Contact forces on a line: energy bounds for AABBC with masses 3 : 4 : 3

Particles on a continuous line, at zero total momentum, have H = Σpᵢ²/2mᵢ − Σgᵢⱼ δ(xᵢ − xⱼ), with ħ = 1, masses m_A = 3, m_B = 4 and m_C = 3, and couplings g_AA = −1, g_AB = 2, g_AC = 1, g_BB = −1 and g_BC = 3. Like particles are bosons. Bound the bottom E of the spectrum of AABBC, and test its stability.

Bounds given as decimals are rounded outwards (lower ones down, upper ones up), and decimal values of ε down. Percentages come from the printed numbers.

Pairs. If the kinetic energy is shared out as Σaᵢⱼpᵢⱼ², with pᵢⱼ conjugate to xᵢ − xⱼ, each attractive pair contributes at least −g²/4a. With μ the reduced mass, the naive a = 1/(8μ) drops the pairs' overall motion, and Hall and Post's a = (mᵢ + mⱼ)/(2μΣm) does not. Their optimized version also mixes spectators' momenta into each pᵢⱼ (particles are numbered alphabetically). Percentages are gaps to the best upper bound, relative to its size.
The attractive pairs AB, AC and BC get a = (7/96, 1/12, 7/96) and E ≥ 4 × (−96/7) + 2 × (−3) + 2 × (−216/7) = −858/7 (214%), or a = (49/408, 2/17, 49/408) and E ≥ 4 × (−408/49) + 2 × (−17/8) + 2 × (−918/49) ≥ −75.03 (92%). With p₁₃ = (p₁ − p₃)/2 − (19/112)p₂ − (1/16)p₄ − (5/32)p₅, p₁₅ = (p₁ − p₅)/2 − (31/238)p₂ − (2/17)(p₃ + p₄) and p₃₅ = (p₃ − p₅)/2 + (1/24)(p₁ + p₂) − (1/12)p₄, the shares can be a = (0.15161, 0.076745, 0.19656), rounded down, and E ≥ −55.80 (43%).

Orderings. Cut space into the orderings of the particles, and split each contact's g into shares y and y′ for the two orderings that meet there. In one ordering, give the particles numbers u that step up by y from left to right. Completing the squares |∂ᵢΨ + 2mᵢuᵢΨ|², with Σmu shifted to 0, absorbs those shares and leaves the energy ε = −2[Σmu² − (Σmu)²/Σm], so E ≥ min ε. One choice is y = g/2. Another is Barta's, 2mᵢuᵢ = −∂ᵢ ln ψ for ψ = exp(−Σκᵢⱼ|xᵢ − xⱼ|) with κ = μg, and then ε is ψ's local energy. Mirror images are counted together.
Here κ = −3/2 (AA), 24/7 (AB), 3/2 (AC), −2 (BB) and 36/7 (BC).
ordering | ε for y = g/2 | 2mu from ψ | its ε
AABBC | −239/17 | −48/7, −69/7, 26/7, −2/7, 93/7 | −2704/49
AABCB | −1293/17 | −48/7, −69/7, 26/7, 3, 10 | −1948/49
AACBB | −19 | −48/7, −69/7, −51/7, 14, 10 | −3424/49
ABABC | −1313/17 | −48/7, −22/7, −3, −2/7, 93/7 | −40
ABACB | −1113/17 | −48/7, −22/7, −3, 3, 10 | −172/7
ABBAC | −263/17 | −48/7, −22/7, −50/7, 27/7, 93/7 | −2320/49
ABBCA | −455/17 | −48/7, −22/7, −50/7, 72/7, 48/7 | −2005/49
ABCAB | −1203/17 | −48/7, −22/7, 0, 0, 10 | −151/7
ABCBA | −111 | −48/7, −22/7, 0, 22/7, 48/7 | −127/7
ACABB | −293/17 | −48/7, −72/7, −48/7, 14, 10 | −3445/49
ACBAB | −1283/17 | −48/7, −72/7, 50/7, 0, 10 | −2173/49
BAABC | −591/17 | −10, 0, −3, −2/7, 93/7 | −304/7
BAACB | −467/17 | −10, 0, −3, 3, 10 | −28
BABAC | −953/17 | −10, 0, −50/7, 27/7, 93/7 | −2488/49
BACAB | −39 | −10, 0, 0, 0, 10 | −25
BBAAC | −83/17 | −10, −14, 48/7, 27/7, 93/7 | −3760/49
Halving is limited by ABCBA, where u = (0, 1, 5/2, 4, 5) and E ≥ −2[647/4 − (85/2)²/17] = −111 (184%). Barta's choice is limited by BBAAC, and gives E ≥ −3760/49 (96%).

Best shares. Maximizing min ε, with y + y′ ≥ g at each contact, is a convex problem, whose solution is rounded here. The last column compares its multipliers with the orderings' probabilities in the best one-term trial state, each rounded so that they add up to 1.
ordering | y | ε | probability
AABBC | −0.5, 1.7, −0.5, 2.14 | −40.19 | 0.071 / 0.059
AABCB | −0.5, 1.43, 0.71, 0.86 | −40.00 | 0.071 / 0.065
AACBB | −0.5, 0.37, 2.29, −0.5 | −39.88 | 0.062 / 0.041
ABABC | 0.72, 0.3, 0.48, 1.89 | −39.84 | 0.076 / 0.079
ABACB | 0.56, 0.57, 0.77, 1.11 | −40.06 | 0.073 / 0.086
ABBAC | 1.01, −0.5, 1.52, 1.14 | −39.97 | 0.067 / 0.065
ABBCA | 1.1, −0.5, 2.24, −0.14 | −40.17 | 0.097 / 0.101
ABCAB | 0.6, 1.05, 0.23, 1.16 | −39.94 | 0.079 / 0.101
ABCBA | 0.84, 0.76, 0.76, 0.84 | −39.97 | 0.051 / 0.072
ACABB | −0.25, 0.63, 2.03, −0.5 | −40.16 | 0.055 / 0.039
ACBAB | −0.21, 1.95, −0.03, 0.9 | −40.11 | 0.076 / 0.071
BAABC | 1.28, −0.5, 0.84, 1.69 | −40.18 | 0.056 / 0.055
BAACB | 1.44, −0.5, 0.83, 1.31 | −40.25 | 0.051 / 0.060
BABAC | 0.99, −0.18, 1.16, 1.21 | −39.90 | 0.051 / 0.046
BACAB | 1.4, 0.17, 0.17, 1.4 | −39.79 | 0.028 / 0.035
BBAAC | −0.5, 2.18, −0.5, 1.25 | −40.09 | 0.036 / 0.025
So E ≥ −40.25, and with six decimals in y, E ≥ −40.04 (2.5%, 0.1 s).

Upper bounds. The state exp(−Σ c × gap between neighbours) is continuous if each rate c depends only on the two groups that the gap separates, and an ordering then has weight Π1/c, as does its mirror image.
Barta's ψ has c = 48/7 (A|ABBC), 10 (B|AABC), 93/7 (C|AABB), 117/7 (AA|BBC), 10 (AB|ABC), 120/7 (AC|ABB), 24 (BB|AAC) and 13 (BC|AAB), and the weighted mean of its ε gives E ≤ −37.23. Rates (7.7, 11, 12, 16, 12, 17, 22, 14) give −38.62, and a sum of six such terms gives −39.08 (4.7 s).

Result. The same method bounds the fragments, whose energies are the break-up thresholds. For the whole cluster, −40.04 ≤ E ≤ −39.08. The thresholds obey E(ABBC) ≥ −28.19, E(AABC) ≥ −19.46, E(ABC) + E(AB) ≥ −17.84 and E(BBC) + E(AA) ≥ −14.91, and the rest are no lower than the last, so AABBC is stable by at least 10.